Ternary alloy on the triangular lattice: how to share the energy among clusters

The infinite triangular lattice consists of the integer points (x, y), with metric R² = x² + xy + y². Each site holds an atom X, Y or Z. An X or Y has the energy −μ, and a pair of them has V, labelled by its symmetry class and species. Z has no energy.

class | R² | example | pairs per site
1 | 1 | (0,0) to (1,0) | 3

Bound the ground-state energy per site, E₀, for (V₁_XX, V₁_YY, V₁_XY, μ_X, μ_Y) = (20, 19, 3, 21, 10), (5, 4, 4, 4, 10) and (4, 4, 2, 9, 4).

With θ and P the fractions of sites and of ordered pairs that hold those species, the energy per site is E = 3V₁_XX P₁_XX + 3V₁_YY P₁_YY + 6V₁_XY P₁_XY − μ_X θ_X − μ_Y θ_Y. If a cluster's energy ε averages to E over its symmetry images, then E₀ ≥ min ε. Equal shares divide each coefficient by the number of such terms in the cluster. Optimized shares, from a linear program, move weight between terms that are congruent under the lattice's symmetries. Consistent marginals also allow differences of congruent products that are not in H, which average to zero too. Every bound is checked exactly on all states. The clusters need not be nested, and a site's letter also stands for its value.

sites | cluster | terms in θ_X, θ_Y, P₁_XX, P₁_YY, P₁_XY | states up to symmetry
3 | a (0,0), b (1,0), c (0,1) | 3, 3, 3, 3, 6 | 10
4 | a (0,0), b (1,0), c (0,1), d (1,1) | 4, 4, 5, 5, 10 | 36
5 | a (0,−1), b (−1,0), c (0,0), d (1,0), e (0,1) | 5, 5, 6, 6, 12 | 81
7 | a (1,0), b (2,0), c (0,1), d (1,1), e (2,1), f (0,2), g (1,2) | 7, 7, 12, 12, 24 | 276

The 3-site cluster can be checked by hand. The table below lists its states up to symmetry, with their sums of the terms in θ_X, θ_Y, P₁_XX, P₁_YY, P₁_XY, and their energies.
For (20, 19, 3, 21, 10), equal shares for (θ_X, θ_Y, P₁_XX, P₁_YY, P₁_XY) are (−7, −10/3, 20, 19, 3), which gives ε₁ ≥ −22/3.
For (5, 4, 4, 4, 10), equal shares are (−4/3, −10/3, 5, 4, 4), which gives ε₂ ≥ −10/3.
For (4, 4, 2, 9, 4), equal shares are (−3, −4/3, 4, 4, 2), which gives ε₃ ≥ −3.

abc | sums of its terms | 3ε₁ | 3ε₂ | 3ε₃
ZZZ | 0, 0, 0, 0, 0 | 0 | 0 | 0
ZZX | 1, 0, 0, 0, 0 | −21 | −4 | −9
ZZY | 0, 1, 0, 0, 0 | −10 | −10 | −4
ZXX | 2, 0, 1, 0, 0 | 18 | 7 | −6
ZXY | 1, 1, 0, 0, 1 | −22 | −2 | −7
ZYY | 0, 2, 0, 1, 0 | 37 | −8 | 4
XXX | 3, 0, 3, 0, 0 | 117 | 33 | 9
XXY | 2, 1, 1, 0, 2 | 26 | 21 | 2
XYY | 1, 2, 0, 1, 2 | 34 | 12 | 7
YYY | 0, 3, 0, 3, 0 | 141 | 6 | 24

For (20, 19, 3, 21, 10), take species Y where x − y ≡ 0 mod 3; species X for 1; otherwise species Z (3-site √3×√3 cell). Its moments (θ_X, θ_Y, P₁_XX, P₁_YY, P₁_XY) are (1/3, 1/3, 0, 0, 1/6), so E₀ ≤ −22/3. The table gives a lowest state of each cluster under equal shares, and its lower bounds. Gaps, in brackets, are relative to the ordering energy (a uniformly random configuration’s energy minus this one’s), 14/3 + 22/3 = 12. Consistent marginals gain nothing over optimized shares on these clusters. An entry “same” repeats the bound to its left.

sites | lowest state | equal | optimized
3 | ZXY | −22/3 | same
4 | XZZX | −21/2 (26%) | −22/3
5 | XYZXY | −47/5 (17%) | −22/3
7 | ZXXZZZX | −9 (14%) | −22/3

So E₀ = −22/3. On 4 sites equal shares pick XZZX, which, averaged over the cluster's symmetries, gives ⟨bˣ⟩ = 0 but ⟨aˣ⟩ = 1 (aˣ is 1 if a holds X, and otherwise 0), although these are congruent.

For (5, 4, 4, 4, 10), take species Y where x − y ≡ 0 mod 3; otherwise species Z (3-site √3×√3 cell). Its moments are (0, 1/3, 0, 0, 0), so E₀ ≤ −10/3. Gaps, in brackets, are relative to the ordering energy, 1 + 10/3 = 13/3. Consistent marginals gain nothing over optimized shares on these clusters.

sites | lowest state | equal | optimized
3 | ZZY | −10/3 | same
4 | YZZY | −5 (38%) | −10/3
5 | ZYZZY | −4 (15%) | −10/3
7 | ZYYZZZY | −30/7 (22%) | −10/3

So E₀ = −10/3. On 4 sites equal shares pick YZZY, which gives ⟨bʸ⟩ = 0 but ⟨aʸ⟩ = 1.

For (4, 4, 2, 9, 4), take species X where x − y ≡ 0 mod 3; otherwise species Z (3-site √3×√3 cell). Its moments are (1/3, 0, 0, 0, 0), so E₀ ≤ −3. Gaps, in brackets, are relative to the ordering energy, −1/3 + 3 = 8/3. Consistent marginals gain nothing over optimized shares on these clusters.

sites | lowest state | equal | optimized
3 | ZZX | −3 | same
4 | XZZX | −9/2 (56%) | −3
5 | ZXZZX | −18/5 (23%) | −3
7 | ZXXZZZX | −27/7 (32%) | −3

So E₀ = −3.

The linear programs for the two largest clusters took 0.04 s on 5 sites and 0.07 s on 7 sites.